The mixture A₃BC in a three-dimensional trap, with Gaussian forces

Three bosons A of mass 1, one particle B of mass 2 and one particle C of mass 2 move in ℝ³, each with p²/2m + ½mx² (ħ = ω = 1). A pair at distance r has V = 0 for AA, V = 2 exp(−r²) for AB, V = −exp(−r²) for AC and V = −3 exp(−r²) for BC. E is the ground-state energy.

Bounds, including those on the pairs' levels, are rounded outwards (lower ones down, upper ones up). The gap and percentages come from the printed numbers.

The total mass is 3 + 2 + 2 = 7. Post's identity makes H − 3/2 a sum of pair terms ½wp² + ½kr² + V, with k = mm′/7 and w = (m + m′)²/(7mm′). Bazley's projection certifies their levels.
pair | number | k | w | √(wk) | first order | level ≥
AA | 3 | 1/7 | 4/7 | 0.2857 | 0.4286 + 0 | 0.4285
AB | 3 | 2/7 | 9/14 | 0.4286 | 0.6429 + 0.5060 | 0.9794
AC | 3 | 2/7 | 9/14 | 0.4286 | 0.6429 − 0.2530 | 0.3346
BC | 1 | 4/7 | 4/7 | 0.5714 | 0.8571 − 1.0607 | −0.5862
So E ≥ 1.5 + 3 × 0.4285 + 3 × 0.9794 + 3 × 0.3346 − 0.5862 = 6.1413.

The internal kinetic energy of A₃ can be reshared, since any normalized mix of pᵢ − P/N, pⱼ − P′/N′ and two species' relative momentum is conjugate to r, with P and P′ their total momenta. A share s from N bosons of total mass M gives like pairs w = 4s/M, and n unlike pairs √w = Σ√(s(N − 1)²/Mn) + √((M + M′)²/7MM′n). A gives 0.38 (was 3/7) to AA, 0.13 (was 2/7) to AB and 0.49 (was 2/7) to AC (0.34 s to optimize).
pair | w, rounded down | √(wk) | first order | level ≥
AA | 0.38 × 4/3 ≥ 0.50666 | 0.26904 | 0.4036 + 0 | 0.4035
AB | [√(0.13 × 4/9) + √(25/126)]² ≥ 0.47032 | 0.3666 | 0.5499 + 0.5798 | 0.9129
AC | [√(0.49 × 4/9) + √(25/126)]² ≥ 0.83193 | 0.4875 | 0.7313 − 0.2246 | 0.4620
BC | 4/7 ≥ 0.57142 | 0.5714 | 0.8571 − 1.0607 | −0.5863
Now E ≥ 1.5 + 3 × 0.4035 + 3 × 0.9129 + 3 × 0.4620 − 0.5863 = 6.2489.

From above take exp(−½Σar²), with a = 0.15 for AA, 0.14 for AB, 0.36 for AC and 1.2 for BC. A pair has ⟨r²⟩ = (3/2)R and ⟨exp(−r²)⟩ = (1 + R)^(−3/2), where R is its resistance in a network of conductances a. Modes within A have stiffness 3 × 0.15 + 1 × 0.14 + 1 × 0.36 = 0.95. Energies are rounded up.
pair | R | (3/4)a(1/m + 1/m′) | (3/4)kR | ⟨V⟩ | all such pairs
AA | 2/0.95 ≈ 2.105 | 0.2250 | 0.2256 | 0 | 1.3518
AB | (2/3)/0.95 + 1/0.9884 ≈ 1.7135 | 0.1575 | 0.3672 | 0.4475 | 2.9166
AC | (2/3)/0.95 + 1/1.3911 ≈ 1.4206 | 0.4050 | 0.3045 | −0.2655 | 1.3320
BC | 1/1.5024 ≈ 0.6656 | 0.9000 | 0.2853 | −1.3956 | −0.2103
With the centre of mass, E ≤ 6.8901.

So 6.2489 ≤ E ≤ 6.8901. The gap 0.6412 is 18% of the trial state's Σ|⟨V⟩| = 3.53, and resharing closed 14% of Post's. Gaussians of the unrounded widths overshoot the reshared levels by totals of 0.0078 for AA, 0.3230 for AB, 0.0486 for AC and 0.1199 for BC, leaving 0.1419 for the trial state's extra kinetic energy and rounding. Attraction wins, as E is below the free 7.5.

Changing only AB gives:
V for AB | A's share to AB | Post | reshared | upper
−2 exp(−r²) | 0.51 | 2.961 | 3.152 | 3.291
exp(−r²) | 0.14 | 5.746 | 5.842 | 6.175
4 exp(−r²) | 0.14 | 6.602 | 6.697 | 8.064